Delsarte–Yudin bounds for 95 particles on the sphere S² with the double-Gaussian potential exp(−4r²) − 0.25 exp(−r²)

N = 95 classical particles lie on the unit sphere in ℝ³, and r is the chord between two. The energy E sums exp(−4r²) − 0.25 exp(−r²) over all 4465 pairs, and E₀ is its minimum. Particles may coincide.

Bounds are rounded outwards (lower ones down, upper ones up). Gaps and the slack on the trial come from the printed bounds, and shares of the slack are rounded so that they add up.

Write exp(−4r²) − 0.25 exp(−r²) as f(t), with t = x·y = 1 − r²/2. The zonal polynomials of S² are P₁ = t, P₂ = (3t² − 1)/2, P₃ = (5t³ − 3t)/2, P₄ = (35t⁴ − 30t² + 3)/8, P₅ = (63t⁵ − 70t³ + 15t)/8, … By the addition theorem, each structure factor S_k = 1 + (2/95) Σ_pairs P_k(t) is a sum of squares. For h = Σ c_k P_k,
E = 4512.5 c₀ − 47.5 h(1) + Σ_pairs (f − h) + 47.5 Σ_(k≥1) c_k S_k,
so E₀ ≥ 4512.5 c₀ − 47.5 h(1) if h ≤ f and c₁, c₂, … ≥ 0. Numerically f = 0.00114 + 0.0652 P₁ + 0.150 P₂ + 0.177 P₃ + 0.148 P₄ + 0.0999 P₅ + 0.0577 P₆ + 0.0293 P₇ + 0.0133 P₈ + … No coefficient with 1 ≤ k ≤ 20 is below −10⁻⁵.

Linear programs find h, and interval arithmetic proves h ≤ f. The dual optimum (uncertified) gives a particle w partners at each contact point t, and its first negative S_k shows the least degree worth trying next.
degree | t (w) with w ≥ 0.01 | f(t) | lower bound | next S_k ≤ −0.002 (k ≤ 30) | seconds
1 | 0.538 (94) | −0.074 | −333 | S₂ = −5.2 | 0.04
2 | 0.571 (94) | −0.074 | −329 | S₃ = −36 | 0.07
3 | −0.474 (38.1), 0.629 (55.9) | −0.013, −0.068 | −204 | S₄ = −32 | 0.08
4 | −1 (10.4), −0.298 (48.1), 0.671 (35.4) | −0.005, −0.019, −0.058 | −142 | S₅ = −37 | 0.08
5 | −0.777 (26.1), −0.012 (41.7), 0.754 (26.2) | −0.007, −0.033, −0.013 | −89.8 | S₆ = −29 | 0.08
7 | −0.863 (16.3), −0.349 (30.6), 0.323 (30.6), 0.839 (16.5) | −0.006, −0.017, −0.06, 0.095 | −42.8 | S₈ = −25 | 0.07
9 | −0.908 (11.1), −0.545 (22.4), −0.015 (26.6), 0.516 (22.4), 0.881 (11.5) | −0.006, −0.011, −0.033, −0.074, 0.189 | −32.11 | S₁₀ = −21 | 0.09
12 | −1 (1.9), …, −0.136 (20.8), 0.299 (19.8), 0.671 (15), 0.911 (7.7) | −0.005, …, −0.026, −0.058, −0.058, 0.281 | −30.5014 | S₁₃ = −18 | 0.07
30 | −1 (0.92), …, 0.505 (10.7), 0.708 (5.2), 0.777 (5.9), 0.924 (5.9) | −0.005, …, −0.074, −0.043, 0.008, 0.33 | −30.459407 | – | 0.2

The best of 25 descents has, numerically, the point group D3, 17 kinds of site and the Delaunay coordinations 5 (×12), 6 (×83), with t from −1 to 0.940. Its S_k start 0, 7×10⁻¹¹, 0, 7×10⁻⁹, 2×10⁻⁹, 9×10⁻⁹, 8×10⁻⁸, 1.5×10⁻⁵. Its verified energy gives −30.459407 ≤ E₀ ≤ −30.459042. Random positions average 5.11, so the correlation energy (the amount that the upper bound saves) is 35.57. Relative to the correlation energy, the gap is 851% at degree 1, 839% at 2, 488% at 3, 314% at 4, 167% at 5, 35% at 7, 4.6% at 9, 0.12% at 12 and 0.0010% at 30.

A short certificate is exactly
h = 0.00056 + 0.0643 P₁ + 0.149 P₂ + 0.1753 P₃ + 0.146 P₄ + 0.0982 P₅ + 0.0557 P₆ + 0.0276 P₇ + 0.0113 P₈ + 0.0039 P₉,
with h ≤ f proved on 24 subintervals. It has h(1) = 0.73186 against f(1) = 0.75, so E₀ ≥ −32.24. Its slack on the trial is 1.78. From unrounded values, the S_k supply under 0.1% of that. The table shares out the rest, assigning the trial's pairs to the nearest local minimum of f − h.
t | P₁, P₂, P₃, P₄, P₅, P₆, P₇, P₈, P₉ | f | h | pairs | share of slack
−0.908 | −0.908, 0.737, −0.51, 0.257, −0.013, −0.193, 0.337, −0.404, 0.394 | −0.00550 | −0.00558 | 622 | 15.7%
−0.54 | −0.54, −0.063, 0.416, −0.346, 0.004, 0.285, −0.289, 0.043, 0.213 | −0.01149 | −0.01151 | 993 | 10.6%
−0.013 | −0.013, −0.5, 0.019, 0.374, −0.024, −0.311, 0.028, 0.272, −0.032 | −0.03266 | −0.03267 | 1215 | 14.1%
0.515 | 0.515, −0.102, −0.431, −0.312, 0.056, 0.312, 0.251, −0.031, −0.253 | −0.07412 | −0.07416 | 927 | 15.8%
0.88 | 0.88, 0.662, 0.384, 0.095, −0.157, −0.332, −0.408, −0.383, −0.274 | 0.18624 | 0.18622 | 708 | 43.8%

The same h gives E₀ ≥ 0.00028N² − 0.36593N for every N.
N | lower | upper
93 | −31.61 | −29.92
94 | −31.93 | −30.19
95 | −32.24 | −30.459042
96 | −32.55 | −30.72
97 | −32.87 | −30.98